A strict-correlation bound on the ground state of three electrons hopping on 8 sites of a triangular lattice

A finite lattice model has three spin-polarized electrons, at most one per site. Along two unit vectors at 60°, the sites are A (1,0), B (2,0), C (1,1), D (2,1), E (0,2), F (1,2), G (2,2), H (1,3):

  A B
   C D
  E F G
     H

The gate-screened pair energy 100(1/r − 1/√(r² + 4)) is rounded to w = 55, 20, 15, 8, 6 at squared distances r² = 1, 3, 4, 7, 9. An attraction −w to each of C and G (−80 on the site itself) gives the rounded site energies v = A −63, B −70, C −100, D −110, E −70, F −110, G −100, H −70. With n_i counting the particles on site i, the Hamiltonian is Ĥ = T + Σ v_i n_i + W, where W is the total repulsion and T hops with amplitude −t = −20 along the bonds AB, AC, BC, BD, CD, CE, CF, DF, DG, EF, FG, FH, GH. E₀ is its lowest eigenvalue.

Bounds are rounded outwards (lower ones down, upper ones up). Gaps come from the printed numbers.

The pair energies are
   B  C  D  E  F  G  H
A 55 55 20 20 15  8  6
B    55 55 15 20 15  8
C       55 55 55 20 15
D          20 55 55 20
E             55 15 20
F                55 55
G                   55

Upper bounds. Without hopping, the best configuration (list of occupied sites) is ADH, with repulsion 20 + 6 + 20 = 46 and site energy −243, so E₀ ≤ −197. A trial vector from diagonalizing 56 states gives E₀ ≤ −293.86, with ⟨n⟩ = A 0.28, B 0.41, C 0.31, D 0.27, E 0.55, F 0.36, G 0.61, H 0.20 (rounding makes them total 2.99). Gaps are relative to the 96.86 that hopping gains.

Lower bounds. For any potential u, Ĥ = (T + Σ (v_i + u_i) n_i) + (W − Σ u_i n_i). The first part describes free fermions, and is at least the sum of its lowest filled levels, which are rounded down here. The second is classical, and is at least its minimum over the 56 configurations.
1. Take u = 0. The filled levels sum to −171.14 − 120.65 − 103.72 = −395.51. The classical minimum is 43, at AEG (tied with BEH). So E₀ ≥ −352.51 (gap 61%).
2. Take u = −v, which leaves bare hopping. The filled levels sum to −72.04 − 34.65 − 13.21 = −119.90. The classical minimum is 46 − 243 = −197, at ADH. So E₀ ≥ −316.90 (gap 24%).
3. Take the mean field of the trial occupations, Σ_{j≠i} w_ij ⟨n_j⟩, rounded and shifted: u = (0, 7, 51, 47, 0, 52, 1, 12). The filled levels sum to −138.48 − 105.07 − 82.68 = −326.23. The classical minimum is 90 − 110 = −20, at CDH. So E₀ ≥ −346.23 (gap 54%).
4. Maximize over u, which is Kohn–Sham theory with the strictly correlated functional, and round: u = (0, 7, 52, 36, 22, 62, 24, 10). The filled levels sum to −132.59 − 97.59 − 69.22 = −299.40. The classical minimum is 90 − 98 = −8, at ADF (tied with AFG, BEG, CDH, CEG, CFG and DEH). So E₀ ≥ −307.40 (gap 14%).

Before u is rounded, mixtures of the free ground states and of the classical minima share one density, A 0.25, B 0.40, C 0.34, D 0.48, E 0.42, F 0.34, G 0.52, H 0.24 (uncertified; rounding makes them total 2.99). The determinant of the filled levels is itself a trial state, with energy at most −288.4. The gap of 13.54 has two sources: the trial vector lies 2.72 above step 4's sum of levels and 10.82 above its classical minimum. Eight of the vector's likeliest configurations are
configuration | repulsion W | Σu | W − Σu above its minimum | probability
BEG | 15 + 15 + 15 = 45 | 53 | 0 | 0.127
BFG | 20 + 15 + 55 = 90 | 93 | 5 | 0.079
AEG | 20 + 8 + 15 = 43 | 46 | 5 | 0.078
AFG | 15 + 8 + 55 = 78 | 86 | 0 | 0.062
CEG | 55 + 20 + 15 = 90 | 98 | 0 | 0.059
BCG | 55 + 15 + 20 = 90 | 83 | 15 | 0.050
DEG | 20 + 55 + 15 = 90 | 82 | 16 | 0.049
BEH | 15 + 8 + 20 = 43 | 39 | 12 | 0.038

Changing the hopping, with u optimized anew and each gap relative to that hopping's gain:
t | E₀ ≥, with u = 0 | E₀ ≥, best u | E₀ ≤ | gap
1 | −277.6 | −200.36 | −197.72 | 367%
3 | −280.9 | −210.45 | −203.09 | 121%
10 | −304.4 | −250.05 | −237.48 | 31%
20 | −352.6 | −307.40 | −293.86 | 14%
30 | −407.1 | −365.55 | −352.31 | 8.5%
100 | −818.6 | −781.93 | −769.48 | 2.2%